Exactly solvable pieces for the SU(3) Heisenberg model on the square-octagon lattice with the short diagonals of its octagons, J = (1, 1/4, 1/4)

SU(3) spins, each with three colours, sit on the infinite square-octagon lattice with the short diagonals of its octagons. Its 2D cell has four sites (A1 to A4), and A4(1,0) is A4 shifted by (1,0) cells. Each cell's 14 bonds form three symmetry classes:
class 1, J₁ = 1: A1–A2, A1–A4(1,0), A2–A3, A3–A4(1,0) (making squares)
class 2, J₂ = 1/4: A1–A3(0,−1), A2–A4 (making dimers)
class 3, J₃ = 1/4: A1–A2(1,0), A1–A2(0,−1), A1–A4, A1–A4(1,−1), A2–A3(−1,0), A2–A3(0,−1), A3–A4, A3–A4(1,1) (short diagonals, making separate nets)
H = Σ J Pᵢⱼ counts each bond once, and Pᵢⱼ swaps two sites' colours. Bound the ground-state energy per site, e.

Decimal bounds are rounded outwards (lower ones down, upper ones up). Gaps and percentages come from the printed numbers.

Let pₖ be the mean of ⟨P⟩ over class k. The classes have 1, 1/2 and 2 bonds per site, so e = p₁ + (1/8)p₂ + (1/2)p₃. An operator inequality on a small piece, averaged over its symmetry copies, constrains p₁, p₂ and p₃ in any state. Minimizing e under such constraints gives a lower bound. A piece's sites are numbered as listed. The sum C of all swaps within a set equals Σ (column − row) over the boxes of its Young diagram, which has at most three rows, and subsets' diagrams combine by the Littlewood–Richardson rule. Diagrams are given by row lengths, in the order of the C terms.

Single bonds allow −1 ≤ p₁, p₂, p₃ ≤ 1, so e ≥ −13/8, with the optimum p = (−1, −1, −1).

Stars.
(a) On the three-arm star {A1, A2, A3(0,−1), A4(1,0)}, P₁₂+P₁₃+P₁₄ = C(1…4) − C(2…4) has minimum −2, at [2,1,1] [2,1] (C = −2, 0), and next −1, at [3,1] [3] (C = 2, 3). Its bonds 1–2, 1–4 (class 1) and 1–3 (class 2) give 2p₁ + p₂ ≥ −2, which the last optimum's −3 violates.
(b) The three-arm star {A1, A2, A4, A4(1,0)} has the levels of (a). Its bonds 1–2, 1–4 (class 1) and 1–3 (class 3) give 2p₁ + p₃ ≥ −2, which the last optimum's −3 violates.
(c) On the four-arm star {A1, A2, A4, A2(1,0), A4(1,0)}, P₁₂+P₁₃+P₁₄+P₁₅ = C(1…5) − C(2…5) has minimum −2, at [2,2,1] [2,2] (C = −2, 0) and [3,1,1] [3,1] (C = 0, 2), and next −1, at [4,1] [4] (C = 5, 6). Its bonds 1–2, 1–5 (class 1) and 1–3, 1–4 (class 3) give 2p₁ + 2p₃ ≥ −2, which the last optimum's −4 violates.
By (a), (b) and (c), e = (1/8)(2p₁ + p₂) + (1/4)(2p₁ + p₃) + (1/8)(2p₁ + 2p₃) ≥ −1/4 − 1/2 − 1/4 = −1, now at p = (−1, 0, 0).

Simplices gain nothing, as p = (−1, 0, 0) still satisfies the one inequality kept for these pieces: p₁ + p₂ + p₃ ≥ −3, from equal weights on the triangle {A1, A2, A4}.

Complete multipartite pieces.
(d) On the square {A1, A3, A2, A4(1,0)} (opposite corners first), P₁₃+P₁₄+P₂₃+P₂₄ = C(1…4) − C(3,4) − C(1,2) has minimum −2, at [2,1,1] [2] [1,1] (C = −2, 1, −1) and [2,2] [2] [2] (C = 0, 1, 1), up to swapping like groups of sites, and next 0, for example at [2,1,1] [1,1] [1,1] (C = −2, −1, −1). Its four bonds of class 1 give 4p₁ ≥ −2, which the last optimum's −4 violates.
The new optimum also rests on a piece of an earlier kind.
(e) On the seven-arm star {A1, A2, A4, A2(1,0), A2(0,−1), A3(0,−1), A4(1,0), A4(1,−1)}, P₁₂+P₁₃+P₁₄+P₁₅+P₁₆+P₁₇+P₁₈ = C(1…8) − C(2…8) has minimum −2, at [4,3,1] [4,3] (C = 4, 6), [5,2,1] [5,2] (C = 7, 9) and [6,1,1] [6,1] (C = 12, 14), and next −1. Its bonds 1–2, 1–7 (class 1), 1–6 (class 2) and 1–3, 1–4, 1–5, 1–8 (class 3) give 2p₁ + p₂ + 4p₃ ≥ −2, which the last optimum's −2 just meets.
By (e) and (d), e = (1/8)(2p₁ + p₂ + 4p₃) + (3/16)(4p₁) ≥ −1/4 − 3/8 = −5/8, now at p = (−1/2, 0, −1/4).

Pieces with weighted inner bonds gain nothing, as p = (−1/2, 0, −1/4) still satisfies all 74 inequalities kept for these pieces, which aren't listed here.

Trial states give upper bounds.
A group of n sites, antisymmetrized in n colours, has P = −1 inside. Between groups of n and m sites with s colours in common, ⟨P⟩ = s/(nm).
Colour {A1, A4(1,0)} with 1,2, {A2, A3} with 2,3, {A4, A3(−1,0)} with 1,2, {A1(0,1), A2(0,1)} with 1,3, {A4(0,1), A1(−1,1)} with 2,3 and {A2(0,2), A3(0,2)} with 1,3, and repeat by (1,1) and (1,−2). Then p₁ = (6 × (−1) + 6 × 1/4)/12 = −3/8, p₂ = 1/4 and p₃ = (22 × 1/4 + 2 × 1/2)/24 = 13/48, so e ≤ −5/24 < −0.2083.
Colour {A1, A2(0,−1), A3(0,−1)} with 1,2,3, {A2, A3, A4(1,0)} with 1,2,3, {A4, A1(−1,0), A2(−1,0)} with 1,2,3 and {A3(0,1), A1(0,2), A4(1,2)} with 1,2,3, and repeat by (1,1) and (1,−2). Then p₁ = (6 × (−1) + 6 × 1/3)/12 = −1/3, p₂ = (2 × (−1) + 4 × 1/3)/6 = −1/9 and p₃ = (2 × (−1) + 22 × 1/3)/24 = 2/9, so e ≤ −17/72 < −0.2361.
Random colours have e = 13/24, and the second state gains 7/9 on that.

Each row keeps the pieces above it, except in the last column. Gaps run from the exact fractions above to the −17/72 of the second state, relative to that gain.
pieces added | inequalities kept for these pieces (the strongest for each left side) | e ≥ | gap | e ≥ from these and single bonds
single bonds | 6 | −1.6250 | 179% | −1.6250
stars | 16 | −1.0000 | 98% | −1.0000
simplices | 1 | −1.0000 | 98% | −1.6250
complete multipartite pieces | 7 | −0.6250 | 50% | −0.6250
pieces with weighted inner bonds | 74 | −0.6250 | 50% | −0.8750
The last column also rests on:
  4p₁ + p₂ + 4p₃ ≥ −3, from equal weights on the complete multipartite graph of 1 + 1 + 4 sites {A1, A3(0,−1), A2, A2(0,−1), A4(1,0), A4(1,−1)}
  5p₁ + p₂ + 4p₃ ≥ −4, from weights 2 (2–3, 2–4, 2–5) and 1 (1–2, 1–3, 1–4, 1–5) on the 5-site piece {A1, A3(0,−1), A2, A2(0,−1), A4(1,−1)}
  for complete multipartite pieces, e = (1/8)(4p₁) + (1/8)(4p₁ + p₂ + 4p₃) ≥ −1/4 − 3/8 = −5/8
  for pieces with weighted inner bonds, e = (3/8)p₁ + (1/8)(5p₁ + p₂ + 4p₃) ≥ −3/8 − 1/2 = −7/8
Of the inequalities kept in all rows together, 90 aren't printed above, as no bound in the table needs them.

So −0.6250 ≤ e ≤ −0.2361. The second state leaves slack 19/9 in (e) and 2/3 in (d). Multiplied by 1/8 and 3/16, that is 68% and 32% of the gap of 7/18. With e ≤ −17/72, single bonds and the lettered inequalities force −0.500 ≤ p₁ ≤ 0.019; −0.760 ≤ p₃ ≤ 0.778.

Varying J₂ alone also uses:
  2p₁ + 4p₃ ≥ −2, from equal weights on the six-arm star {A1, A2, A4, A2(1,0), A2(0,−1), A4(1,0), A4(1,−1)}
The bound is then a broken line:
J₂ | optimal p | e ≥
0 to 1/4 | (−1/2, 0, −1/4) | −5/8
1/4 to 2 | (−1/2, −1, 0) | −1/2 − (1/2)J₂